Is there a gap in a chain of 3 species with biased exchange?

Each site of an infinite chain has the states |0⟩, |1⟩, |2⟩, and H = Σhᵢ, where hᵢ acts on 2 consecutive sites as P₁ + 3P₂ + 3P₃, with orthogonal projectors on
P₁: |01⟩ − 2|10⟩
P₂: 2|02⟩ − 3|20⟩
P₃: |12⟩ − 4|21⟩
Bound Δ, the infimum of the positive spectrum over all finite defects and domain walls between zero-energy states.

All bounds are rounded outwards (lower ones down, upper ones up). The percentage width comes from the printed bounds, as does the percentage after “at least”, which is rounded down.

The moves conserve the counts N(1) and N(2). Up to period 3, the repeating patterns on which no term acts are 0, 1 and 2.

Upper bounds. H maps a finite defect in such patterns only to other shapes and positions of it, and any positive level among these is at least Δ (z is the Bloch phase per step, tried at ±1). A search of hundreds of defects for low levels gave these examples:
- …111 2 111… only hops, in steps of 1. On it 17H = 51 − 12z − 12z⁻¹. At z = 1 this is 27/17.
- …000 2 000… only hops, in steps of 1. On it 13H = 39 − 18z − 18z⁻¹. At z = 1 this is 3/13.
- …000 1 000… only hops, in steps of 1. On it 5H = 5 − 2z − 2z⁻¹. At z = 1 this is 1/5.

On 3 sites, h₁+h₂ splits the strings on which it acts into connected classes:
001 010 100 (and 1 more with this spectrum): [[1,−2,0], [−2,5,−2], [0,−2,4]]/5, eigenvalues 0, 3/5, 7/5
002 020 200 (and 1 more with this spectrum): [[12,−18,0], [−18,39,−18], [0,−18,27]]/13, eigenvalues 0, 21/13, 57/13
012 021 102 120 201 210: [[416,−780,−442,0,0,0], [−780,4140,0,0,−1530,0], [−442,0,1904,−1530,0,0], [0,0,−1530,2490,0,−780], [0,−1530,0,0,2516,−442], [0,0,0,−780,−442,4004]]/1105, eigenvalues 0, 0.677, 1.48, 3.04, 4.08, …
112 121 211 (and 1 more with this spectrum): [[3,−12,0], [−12,51,−12], [0,−12,48]]/17, eigenvalues 0, 39/17, 63/17

A short certificate, checked exactly, is M = {h₁,h₂} + ΣᵢΣ_P aᵢ(P) g(P) Pᵢ ≥ 0, where h = Σg(P) P:
projector | g | a₁, a₂ | g − Σa
P₁ | 1 | 0.45, 0.37 | 0.18
P₂ | 3 | 1.18, 1.64 | 0.18
P₃ | 3 | 0.5, 2.32 | 0.18
The anticommutators have total weight 1 at distance 1, as in H², and farther terms commute and have products ≥ 0. So the translates of M add up to at most H² − 0.18H, and Δ ≥ 0.18.

Lower bounds. Let εₘ be the least nonzero level of m consecutive terms with open ends. Terms more than 1 apart commute, so their products are ≥ 0, and ‖h‖ ≤ 3. Squaring the block and adding its translates, as Knabe did, then gives Δ ≥ (mεₘ − 3)/(m − 1), which no length below makes positive. More flexibly, a semidefinite program makes Σᵢⱼhᵢhⱼ/(m − |i − j|) − γΣhᵢ/m + Y⊗1 − 1⊗Y ≥ 0 on the block, where Y acts on the excited states of m − 1 terms, within each class of strings that they connect. Over all translates Y cancels and only distant products are missing, so H² ≥ γH and Δ ≥ γ.
m | largest matrix | εₘ ≥ | in the class of | unknowns in Y | γ | seconds
2 | 6 | 3/5 | 001 | 3 | 0.1937 | 0.02
3 | 12 | 0.4343 | 0001 | 33 | 0.1937 | 0.04
4 | 30 | 0.3415 | 01112 | 279 | 0.1937 | 0.1
5 | 90 | 0.2957 | 011112 | 2205 | 0.1937 | 3
6 | 210 | 0.2643 | 0111122 | – | not run | 0.1

What mattered at m = 4. Each version of that inequality is limited by a worst block state (uncertified), whose products at distance 0, 1, … add up to about the best γ, in units of its energy. With Y = 0 it has 13, 34, 37, 16% of its energy on successive terms, whereas Y forces equal shares.
version | % of its energy in the leading parts of h | products by distance | γ
Y = 0 | P₂: 75, P₃: 23, P₁: 2 | 2.962, −3.029, 0.0001, ≈0 | none
no products beyond distance 1 | P₁: 82, P₂: 18 | 1.361, −1.167 | 0.1937
full | P₁: 82, P₂: 18 | 1.361, −1.167, ≈0, ≈0 | 0.1937

So 0.1937 ≤ Δ ≤ 1/5, a width of 3.2% of the upper bound. The level ε₆ exceeds Δ by at least 32%.